The best shape of cluster for the mass-imbalanced Hubbard model on the hyperhoneycomb lattice at n = 1

Spin-½ electrons move on an infinite three-dimensional lattice with sites A, B, C and D in each cell. Each cell's bonds, with the far end's cell offset in brackets, are of two types:
  α (zigzag chains): A–B, C–D, B–A(1,0,0), D–C(0,1,0), with t↑ = 1, t↓ = 0.8
  β (between chains): B–C, D–A(0,0,1), with t↑ = 0.5, t↓ = 0.4
Each site has three bonds.

  H = Σ_bonds [−t↑ T↑_ij − t↓ T↓_ij] + Σ_sites (U/2) q_i²,

with T↑_ij = c†_i↑ c_j↑ + h.c., T↓_ij = c†_i↓ c_j↓ + h.c. and q_i = n_i − 1. Here U = 6. There is n = 1 electron per site, with any magnetization, and e is the ground-state energy per site.

Which of these clusters of six sites gives the highest lower bound on e? Sites are named by position, so B100 is site B of cell (1,0,0).
  (a) B000 C000 D000 A001 B001 C001
  (b) B000 C000 D000 C010 D010 A011
  (c) A001 B001 B100 C100 D100 A101
  (d) A000 B000 C000 A100 B100 C100
  (e) A000 B000 C000 D000 B010 C010
  (f) A001 B001 C001 D100 A101 B101
  (g) A000 B000 C000 D000 A100 B100
  (h) A000 B000 C000 D000 C010 A100
  (i) B001 C100 D100 A101 B101 C110

Bounds are rounded outwards (lower ones down, upper ones up). Gaps come from the printed numbers.

Averaging a ground state over the lattice's symmetries keeps its energy and gives equivalent terms equal means. All sites are equivalent. So if a cluster operator h has the same total coefficient, for each type of term, as one cell of H − μ Σ q_i, then 4e = ⟨h⟩, which is at least the lowest level λ of h over all sectors of particle number and Sᶻ. Each bound has its own best μ, and a cluster's means refer to a mixture of the lowest states of h with the right density. A cell has four α bonds and two β bonds, so with the sites numbered as listed, equal weights are:
cluster | bonds | shape | weight of a bond (α, β) | of a site
(a) | α 23 45, β 12 34 56 | path | 2, 2/3 | 2/3
(b) | α 23 34 45, β 12 56 | path | 4/3, 1 | 2/3
(c) | α 12 26 45, β 34 56 | path | 4/3, 1 | 2/3
(d) | α 12 24 45, β 23 56 | tree | 4/3, 1 | 2/3
(e) | α 12 34 46, β 23 56 | path | 4/3, 1 | 2/3
(f) | α 12 25 56, β 23 45 | tree | 4/3, 1 | 2/3
(g) | α 12 25 34 56, β 23 | tree | 1, 2 | 2/3
(h) | α 12 26 34 45, β 23 | tree | 1, 2 | 2/3
(i) | α 14 23 36 45, β 34 | tree | 1, 2 | 2/3

Upper bounds come from trial states. Uncorrelated sites, filled at random so as to minimize just the on-site terms, have energy 0. A Hartree–Fock state (local spins up to 0.45, hardly any net spin) gives e ≤ −0.2964. Separate rods holding 7/9 of the bonds, in matrix-product states of bond dimension 120, give e ≤ −0.3254. A gap is the distance from a lower bound to −0.3254, relative to the energy 0.3254 gained over the uncorrelated sites.

Each bound is at its best μ. N lists the particle numbers in one optimal mixture, with uncertified probabilities.
cluster | equal weights | optimized weights | gap | N | seconds
(a) | −1.0741 | −0.8603 | 164% | 6 | 0.5
(b) | −0.6930 | −0.5507 | 69% | 6 | 0.5
(c) | −0.7287 | −0.5729 | 76% | 5 (0.05), 6 (0.90), 7 (0.05) | 1
(d) | −0.6892 | −0.4634 | 42% | 5 (0.06), 6 (0.88), 7 (0.06) | 2
(e) | −0.7502 | −0.5636 | 73% | 6 | 1
(f) | −0.6884 | −0.4467 | 37% | 6 | 0.8
(g) | −0.6412 | −0.4649 | 43% | 5 (0.04), 6 (0.92), 7 (0.04) | 2
(h) | −0.5899 | −0.4894 | 50% | 5 (0.02), 6 (0.96), 7 (0.02) | 0.6
(i) | −0.5818 | −0.4751 | 46% | 6 | 0.4

Cluster (f) is best after optimization, while with equal weights (i) is best. Reweighting helps (f) most, by 0.2417.

The weights of (a), at μ = 0, round to
  h = −3.2(T↓_23 + T↓_45)/2 − 0.37(T↓_12 + T↓_56)/2 − 0.43 T↓_34 − 4(T↑_23 + T↑_45)/2 − 0.46(T↑_12 + T↑_56)/2 − 0.54 T↑_34 + 0.01(q_1² + q_6²)/2 + 5.28(q_2² + q_5²)/2 + 6.71(q_3² + q_4²)/2.
With 0, 1, 2, … electrons the lowest levels are about 12.00, 6.63, 1.90, −0.96, −3.430, −3.437, −3.441, −3.437, −3.430, −0.96, 1.90, 6.63, 12.00. The proved minimum gives e ≥ −3.4413/4 ≥ −0.8604. A separate certificate, not shown, has less rounded coefficients, and its own minimum over all particle numbers gives −0.8603.

The weights of (d), at μ = 0, round to
  h = −1.14 T↓_12 − 1.58 T↓_24 − 0.48 T↓_45 − 0.71 T↓_23 − 0.09 T↓_56 − 1.46 T↑_12 − 1.98 T↑_24 − 0.56 T↑_45 − 0.9 T↑_23 − 0.1 T↑_56 + 0.62 q_1² + 7.84 q_2² − 0.02 q_3² + 3.09 q_4² + 0.48 q_5² − 0.01 q_6².
The levels are about 12.00, 3.13, −0.48, −1.29, −1.840, −1.857, −1.853, −1.857, −1.840, −1.29, −0.48, 3.13, 12.00. The proved minimum gives e ≥ −1.8573/4 ≥ −0.4644. A separate certificate with less rounded coefficients gives −0.4634.

For (f), at μ = 0, h is the sum over rows of the coefficient times the average of the operators.
operators | equal share | mean at equal shares (uncertified) | optimized coefficient, rounded
T↑_ij on α bonds, total −4:
  T↑_12, T↑_56 | 2/3 | 0.70 | −1.99
  T↑_25 | 1/3 | 0.37 | −2.01
T↓_ij on α bonds, total −3.2:
  T↓_12, T↓_56 | 2/3 | 0.70 | −1.61
  T↓_25 | 1/3 | 0.36 | −1.59
q_i², total 12:
  q_1², q_6² | 1/3 | 0.18 | 0.83
  q_2², q_5² | 1/3 | 0.24 | 11.13
  q_3², q_4² | 1/3 | 0.01 | 0.04
The terms that leave no choice add −(T↑_23 + T↑_45)/2 − 0.8(T↓_23 + T↓_45)/2.
The levels are about 12.00, 4.26, −0.58, −1.23, −1.72, −1.757, −1.786, −1.757, −1.72, −1.23, −0.58, 4.26, 12.00. The proved minimum gives e ≥ −1.7865/4 ≥ −0.4467. Equal weights let ⟨T↓_12⟩ exceed ⟨T↓_25⟩ by 0.34, and the optimum brings both to about 0.42.

The gap 0.1213 of (f) splits among the terms of H by the difference of their uncertified means:
term | coefficient per site | mean in the bound | in the best trial state | part of the gap
T↑_ij on α bonds | −1 | 0.4271 | 0.3265 | 0.1006
T↓_ij on α bonds | −0.8 | 0.4238 | 0.3182 | 0.0845
T↑_ij on β bonds | −0.25 | 0.2156 | 0.0470 | 0.0422
T↓_ij on β bonds | −0.2 | 0.2083 | 0.0414 | 0.0334
q_i² | 3 | 0.1384 | 0.0919 | −0.1395
These approximate parts add up to 0.1212.

Two shapes can share H, each adding its own λ. Pairing (f) with (a), (b), (c), (d), (e), (g), (h) or (i) gains nothing at this precision.

Result: −0.4467 ≤ e ≤ −0.3254, a gap of 37%. The lower bound comes from cluster (f), as worked above. The best mean-field energy found, −0.2964, is too high by 0.0290 to 0.1503.

With U tripled, the optimized bounds become (a) −0.3526, (b) −0.1995, (c) −0.2030, (d) −0.1520, (e) −0.2017, (f) −0.1474, (g) −0.1517, (h) −0.1598 and (i) −0.1557, so the lead is unchanged.